A particle in a convex heptagon

The vertices are A(3, 0), B(6, 0), C(8, 1), D(9, 3), E(4, 6), F(1, 3) and G(0, 1). Bound the lowest eigenvalue λ of the continuum −∇² with hard walls.

Bounds are rounded outwards (lower ones down, upper ones up), and mean energies are rounded up. Gaps and errors come from the printed bounds.

Each side has a linear function d that vanishes on it, and a point's distance from it is d/|∇d|.

side | function | length | value at (9/2, 5/2) | length/distance
AB | d₁ = y | 3 | 5/2 | 6/5
BC | d₂ = 2y + 6 − x | √5 | 13/2 | 10/13
CD | d₃ = y + 15 − 2x | √5 | 17/2 | 10/17
DE | d₄ = 42 − 3x − 5y | √34 | 16 | 17/8
EF | d₅ = x + 2 − y | 3√2 | 4 | 3/2
FG | d₆ = 2x + 1 − y | √5 | 15/2 | 2/3
GA | d₇ = x + 3y − 3 | √10 | 9 | 10/9

The area is S = 33.5, the perimeter P = 22.944, and the last column adds up to Q = 7.9602. As 8d₁ + d₄ + 3d₅ = 48, the inradius is R ≤ 48/(8 + √34 + 3√2) ≤ 2.656. With j = 2.4048255… the first zero of J₀, the classical inequalities for convex regions give:

name | inequality | bound
Hersch | λ ≥ (π/2R)² | 0.3497
Makai | λ ≥ (πP/4S)² | 0.2893
Faber–Krahn | λ ≥ πj²/S | 0.5423
Pólya–Szegő | λ ≤ j²Q/2S | 0.6871
Pólya | λ ≤ (πP/2S)² | 1.158

Next, |∇ψ|² = (1/13)(2∂xψ + 3∂yψ)² + (1/13)(3∂xψ − 2∂yψ)². The longest chords in these directions are (19/11)×(2, 3) (between E and (6/11, 9/11)) and (9/5)×(3, −2) (between C and (13/5, 23/5)). On a chord t×v, the squared derivative along v costs at least π²/t², so λ ≥ π²(121/4693 + 25/1053) ≥ 0.4887.

Barta's bound is the infimum of −∇²φ/φ for a positive φ. With φ = d₁^0.6 d₂^0.3 d₃^0.6 d₄^0.9 d₅^0.5 d₆^0.5 d₇^0.4 that ratio is

0.24/d₁² + 1.05/d₂² + 1.2/d₃² + 3.06/d₄² + 0.5/d₅² + 1.25/d₆² + 2.4/d₇² − 0.72/(d₁d₂) − 0.72/(d₁d₃) + 5.4/(d₁d₄) + 0.6/(d₁d₅) + 0.6/(d₁d₆) − 1.44/(d₁d₇) − 1.44/(d₂d₃) + 3.78/(d₂d₄) + 0.9/(d₂d₅) + 1.2/(d₂d₆) − 1.2/(d₂d₇) − 1.08/(d₃d₄) + 1.8/(d₃d₅) + 3/(d₃d₆) − 0.48/(d₃d₇) − 1.8/(d₄d₅) + 0.9/(d₄d₆) + 12.96/(d₄d₇) − 1.5/(d₅d₆) + 0.8/(d₅d₇) + 0.4/(d₆d₇).

Exact Bernstein coefficients on 20 triangles show it to be at least 0.436. At (4.8, 2.1), where d = (2.1, 5.4, 7.5, 17.1, 4.7, 8.5, 8.1), it is 0.4377. This bound is below Faber–Krahn's.

Crouzeix–Raviart elements prove λ₂ ≥ 1.27, so Temple's bound is mean − variance/(1.27 − mean). The trial states are d₁d₂d₃d₄d₅d₆d₇ times a polynomial. The mean energy and variance below belong to the polynomial that is best for Temple, and Rayleigh's upper bound has its own.

degree | terms | mean | variance | Temple | Rayleigh | gap/Rayleigh | time
0 | 1 | 0.8123 | 0.444 | no bound | 0.8123 | – | 8 ms
1 | 3 | 0.7200 | 0.2883 | 0.1958 | 0.7017 | 72% | 10 ms
2 | 6 | 0.7350 | 0.2206 | 0.3226 | 0.6595 | 51% | 10 ms
4 | 15 | 0.7293 | 0.18327 | 0.3903 | 0.6294 | 38% | 20 ms
6 | 28 | 0.7172 | 0.1623 | 0.4236 | 0.6200 | 32% | 40 ms
8 | 45 | 0.7026 | 0.1423 | 0.4518 | 0.6169 | 27% | 60 ms

Lehmann–Goerisch with 936 quintic finite-element functions gives 0.6145885 ≤ λ ≤ 0.6145888. Measured from the latter, Temple's error at degree 8 is about 70 times Rayleigh's. At F, with 161.6°, ψ grows as r^1.11, but these polynomials as r².